Choosing moments to bound the energy of maleimide in the Pariser–Parr–Pople model

The molecule is C₄H₃NO₂, with the SMILES O=C1C=CC(=O)N1. Its seven heavy atoms, numbered in that order, have one π orbital each, and the seven bonds are 1–2–3–4–5–6, 2–7 and 5–7. The Hamiltonian is H = −t Σ hᵢⱼ + Σ εᵢnᵢ + U Σ nᵢ↑nᵢ↓ + Σ Vᵢⱼ(nᵢ − zᵢ)(nⱼ − zⱼ), where hᵢⱼ = Σσ (c†ᵢσ cⱼσ + h.c.) hops along a bond. Here t = 2.4 eV and U = 11.26 eV. The site energy εᵢ is −4 eV on oxygens 1 and 6, −10 eV on nitrogen 7, and 0 elsewhere. The core charge zᵢ is 2 on atom 7, and 1 elsewhere. The geometry is idealized as flat, with bonds of 1.4 Å, regular rings and radial bonds from the rings. The last sum has each pair of atoms once. At r Å apart, Vᵢⱼ is Ohno's form U/√(1 + (Ur/14.4)²) rounded to 0.01 eV, which at the shortest distances gives 7.59 eV at 1.40 Å, 5.54 eV at 2.265 Å and 5.14 eV at 2.49 Å.

E₀ is the lowest energy of this finite lattice model with eight π electrons. Which of 10 families of constraints raise a lower bound on it most cheaply?

Bounds are rounded outwards (lower ones down, upper ones up), and in the table of candidates, shares between 1.5% and 2% are rounded down. Unless stated otherwise, gaps and percentages come from the printed numbers.

The Hückel levels are −11.1843, −5.2735, −5.0885, −2.9661, −0.4263, 2.8390 and 4.0998 eV, so eight free electrons close a shell below a gap of 2.5398 eV, at a total of −49.02 eV. With the interaction, the best determinant found gives E₀ ≤ −31.893 eV, and a Lanczos vector of spin 0 over 1225 determinants gives E₀ ≤ −32.706 eV. Their difference, 0.813 eV, serves as the correlation energy.

A ground state makes the matrix ⟨A†B⟩ positive semidefinite for A, B in any list of operators, and has ⟨A†(Σnᵢ − 8)⟩ = 0, so the least ⟨H⟩ under these conditions is a lower bound. The first list has 1, cᵢσ, nᵢ, nᵢ↑nᵢ↓, cᵢ↑cᵢ↓, the spins Sᵢ and their adjoints. Averaging over spin rotations and the symmetry (1↔6, 2↔5, 3↔4) leaves 89 unknown moments, and the bound is −36.650 eV. No state has the optimal moments found. They make atom 3 empty, single and double with probabilities p₀ = 0.0002, p₁ = 0.9996 and p₂ = 0.0002, for which Cauchy–Schwarz limits √(⟨h₂₃⟩² + ⟨h₃₄⟩²) to √(8p₁)(√p₀ + √p₂) = 0.08, yet they have √(0.819² + 1.680²) = 1.87.

At atom 2 the equations of motion are
  [c₂↑, H] = −2.4c₁↑ − 2.4c₃↑ − 2.4c₇↑ + 11.26n₂↓c₂↑ + φc₂↑,
  [n₂↓c₂↑, H] = 11.26n₂↓c₂↑ + φn₂↓c₂↑ − 2.4(n₂↓c₁↑ − S⁻₂c₁↓ + c†₁↓c₂↑c₂↓) − 2.4(n₂↓c₃↑ − S⁻₂c₃↓ + c†₃↓c₂↑c₂↓) − 2.4(n₂↓c₇↑ − S⁻₂c₇↓ + c†₇↓c₂↑c₂↓),
where φ = 7.59(n₁ − 1) + 7.59(n₃ − 1) + 7.59(n₇ − 2) + 5.54(n₄ − 1) + … is the potential of the other atoms.
They suggest some of these 10 candidates, each taken together with adjoints, spin-rotated images and i ↔ j:
- Hubbard operators: nᵢ↓cᵢ↑ on the 7 atoms
- bond hops: c†ᵢσ cⱼσ′ on the 7 bonds
- bond pairs: cᵢσ cⱼσ′ on the 7 bonds
- spin-dressed electrons: Sᶻᵢcⱼ↑ + S⁻ᵢcⱼ↓ on the 7 bonds
- charge-dressed electrons: nᵢcⱼ↑ on the 7 bonds
- spin twists: Sᵢ×Sⱼ on the 7 bonds
- assisted hops: Σσ (nᵢ,−σ − ½)c†ᵢσ cⱼσ on the 7 bonds
- distant spin dressings: Sᶻᵢcₖ↑ + S⁻ᵢcₖ↓ on the 9 pairs i, k two bonds apart
- distant charge dressings: nᵢcₖ↑ on the 9 pairs i, k two bonds apart
- two-site density matrices: ρ ⪰ 0 on the 7 bonds

Each round tries every candidate left. The table gives the share of the remaining gap that it closes, and in brackets the moments that it adds. Of those that close at least 2% and a third of the round's largest share, the best per added moment is kept. A row ends when its family is kept. We stop after six rounds. Figures for sets whose bounds aren't printed use unrounded values.

candidate | round 1 | round 2 | round 3 | round 4 | round 5 | round 6
Hubbard operators | 51% (33)
bond hops | 70% (104) | 53% (97)
bond pairs | 23% (49) | 0.1% (42) | 9% (32) | 5% (32) | 1% (32) | 1% (32)
spin-dressed electrons | 0% (87) | 9% (111) | 18% (97) | 34% (149) | 48% (211)
charge-dressed electrons | 26% (87) | 48% (111) | 32% (97)
spin twists | 0% (12) | 0% (12) | 1.9% (33) | 0.5% (33) | 0.2% (33) | 0.1% (24)
assisted hops | 28% (185) | 9% (169) | 10% (221) | 16% (189) | 20% (176) | 13% (167)
distant spin dressings | 0% (128) | 9% (153) | 14% (134) | 21% (221) | 30% (278) | 46% (249)
distant charge dressings | 5% (126) | 29% (151) | 12% (132) | 40% (150)
two-site density matrices | 21% (11) | 5% (0) | 4% (0) | 4% (0) | 5% (0) | 3% (0)

round | added | moments | largest block | seconds for the kept set | E₀ ≥ | gap/correlation energy
1 | Hubbard operators | 122 | 8 | 0.02 | −34.631 | 237%
2 | bond hops | 219 | 15 | 0.06 | −33.607 | 111%
3 | charge-dressed electrons | 316 | 15 | 0.09 | −33.317 | 75%
4 | distant charge dressings | 466 | 23 | 0.2 | −33.075 | 45%
5 | spin-dressed electrons | 677 | 30 | 0.4 | −32.897 | 23%
6 | distant spin dressings | 926 | 39 | 0.8 | −32.809 | 13%

The distant charge dressings work together with the Hubbard operators: they raise the bound by 0.209 eV in round 1, but by 0.553 eV in round 2. Once the bond hops are in, the gain from distant charge dressings falls from 0.553 eV to 0.109 eV. Leaving one family out of the final set multiplies its gap by 4.2 (Hubbard operators), 1.01 (bond hops), 5.2 (charge-dressed electrons), 3.1 (distant charge dressings), 2.5 (spin-dressed electrons) and 1.85 (distant spin dressings).

Here are some uncertified moments of the optima found, beside the symmetry-averaged trial state's. Some spin correlations are left out.

moment | round 1 | round 2 | round 6 | trial state
⟨n₁⟩ | 1.381 | 1.406 | 1.411 | 1.420
⟨n₂⟩ | 0.879 | 0.860 | 0.817 | 0.802
⟨n₃⟩ | 0.983 | 0.985 | 0.981 | 0.978
⟨n₇⟩ | 1.514 | 1.498 | 1.582 | 1.599
⟨n₁↑n₁↓⟩ | 0.403 | 0.429 | 0.442 | 0.453
⟨n₂↑n₂↓⟩ | 0.185 | 0.164 | 0.139 | 0.135
⟨n₃↑n₃↓⟩ | 0.165 | 0.160 | 0.168 | 0.170
⟨n₇↑n₇↓⟩ | 0.540 | 0.528 | 0.609 | 0.626
⟨h₁₂⟩ | 1.365 | 1.379 | 1.427 | 1.453
⟨h₂₃⟩ | 0.843 | 0.804 | 0.682 | 0.656
⟨h₂₇⟩ | 1.010 | 1.007 | 0.968 | 0.962
⟨h₃₄⟩ | 1.558 | 1.567 | 1.630 | 1.662
⟨S₁·S₂⟩ | – | – | −0.250 | −0.258
⟨S₂·S₃⟩ | – | – | −0.065 | −0.057
⟨S₂·S₇⟩ | – | – | −0.101 | −0.096
⟨S₃·S₄⟩ | – | – | −0.393 | −0.397

The mean occupations per one-electron orbital, each rounded on its own, are:

level | round 1 | round 2 | round 6 | trial state
−11.1843 | 1.846 | 1.832 | 1.882 | 1.892
−5.2735 | 1.864 | 1.884 | 1.888 | 1.898
−5.0885 | 1.893 | 1.896 | 1.937 | 1.957
−2.9661 | 1.888 | 1.910 | 1.850 | 1.862
−0.4263 | 0.344 | 0.290 | 0.229 | 0.184
2.8390 | 0.152 | 0.159 | 0.172 | 0.168
4.0998 | 0.013 | 0.027 | 0.042 | 0.040

With the multipliers checked in interval arithmetic, the families kept give −32.809 ≤ E₀ ≤ −32.706 eV.